Four strictly correlated electrons in a harmonic wire

On a continuous line, ρ is the density of oscillator levels of unit length, occupied by 2 in n = 0 and 2 in n = 3. Pairs at distance d repel with w = 1/(d + 1). V is the least mean repulsion of any plan, a joint distribution of the four positions with density ρ.

Bounds on the repulsion are rounded outwards (lower ones down, upper ones up), but the terms of a sum to the nearest. Gaps come from the printed numbers.

Let N(x) be the mean number to the left of x. For falling, convex w, Seidl's plan is optimal (Colombo, De Pascale and Di Marino): draw t uniformly from (0, 1), and put the electrons where N(x) = t, t + 1, t + 2 and t + 3. It keeps the count in every interval as steady as whole numbers allow. Here the electrons' territories meet at x = −0.82, 0.00 and 0.82.

To bound its energy, cut t into K equal slices. Since w is convex, a pair's mean repulsion in a slice is at least w at its mean distance (Jensen), and at most the chord of w there, drawn across all distances that the positions' ranges allow (w at the least, if they are unbounded). For K = 5, with the chords from unrounded positions:
t | ranges of the positions | mean positions | repulsion ≥ | ≤
0 to 0.2 | −∞ to −2.37, −0.82 to −0.64, 0.00 to 0.17, 0.82 to 1.16 | −2.665, −0.726, 0.088, 0.961 | 0.3403 + 0.2665 + 0.2162 + 0.5513 + 0.3722 + 0.5339 ≥ 2.280 | 2.406
0.2 to 0.4 | −2.37 to −2.05, −0.64 to −0.49, 0.17 to 0.33, 1.16 to 1.75 | −2.201, −0.561, 0.255, 1.509 | 0.3788 + 0.2894 + 0.2123 + 0.5507 + 0.3257 + 0.4437 ≥ 2.200 | 2.229
0.4 to 0.6 | −2.05 to −1.75, −0.49 to −0.33, 0.33 to 0.49, 1.75 to 2.05 | −1.9073, −0.4102, 0.4102, 1.9073 | 0.4005 + 0.3014 + 0.2077 + 0.5493 + 0.3014 + 0.4005 ≥ 2.160 | 2.175
0.6 to 0.8 | −1.75 to −1.16, −0.33 to −0.17, 0.49 to 0.64, 2.05 to 2.37 | −1.509, −0.255, 0.561, 2.201 | 0.4437 + 0.3257 + 0.2123 + 0.5507 + 0.2894 + 0.3788 ≥ 2.200 | 2.229
0.8 to 1 | −1.16 to −0.82, −0.17 to 0.00, 0.64 to 0.82, 2.37 to ∞ | −0.961, −0.088, 0.726, 2.665 | 0.5339 + 0.3722 + 0.2162 + 0.5513 + 0.2665 + 0.3403 ≥ 2.280 | 2.406

Averaging over the slices, with the last upper bound standing for V in gap/V:
K | V ≥ | V ≤ | gap/V | time
1 | 2.19 | 4.17 | 89% | 0.01 s
2 | 2.21 | 2.57 | 16% | 0.01 s
5 | 2.2240 | 2.2890 | 2.9% | 0.04 s
20 | 2.2263 | 2.2334 | 0.32% | 0.1 s
100 | 2.22656 | 2.22735 | 0.035% | 0.7 s
500 | 2.226596 | 2.226706 | 0.0049% | 3 s

The dual certificate is the Kantorovich potential u, whose slope at x is the leftward force from the other electrons when one is at x. With u(−∞) = 0, uncertified and from unrounded positions:
x | ρ | N(x) | the others | u′ | u
−3 | 0.094 | 0.022 | −0.8, 0.0, 0.8 | 0.20 | 0.77
−2.5 | 0.41 | 0.137 | −0.7, 0.1, 1.0 | 0.25 | 0.89
−2 | 0.71 | 0.436 | −0.5, 0.4, 1.8 | 0.29 | 1.02
−1.5 | 0.32 | 0.714 | −0.2, 0.6, 2.2 | 0.35 | 1.18
−1 | 0.55 | 0.868 | −0.1, 0.7, 2.5 | 0.47 | 1.38
−0.5 | 1.3 | 1.380 | −2.1, 0.3, 1.7 | 0.25 | 1.56
0.5 | 1.3 | 2.620 | −1.7, −0.3, 2.1 | −0.25 | 1.56
1 | 0.55 | 3.132 | −2.5, −0.7, 0.1 | −0.47 | 1.38
1.5 | 0.32 | 3.286 | −2.2, −0.6, 0.2 | −0.35 | 1.18
2 | 0.71 | 3.564 | −1.8, −0.4, 0.5 | −0.29 | 1.02
2.5 | 0.41 | 3.863 | −1.0, −0.1, 0.7 | −0.25 | 0.89
3 | 0.094 | 3.978 | −0.8, 0.0, 0.8 | −0.20 | 0.77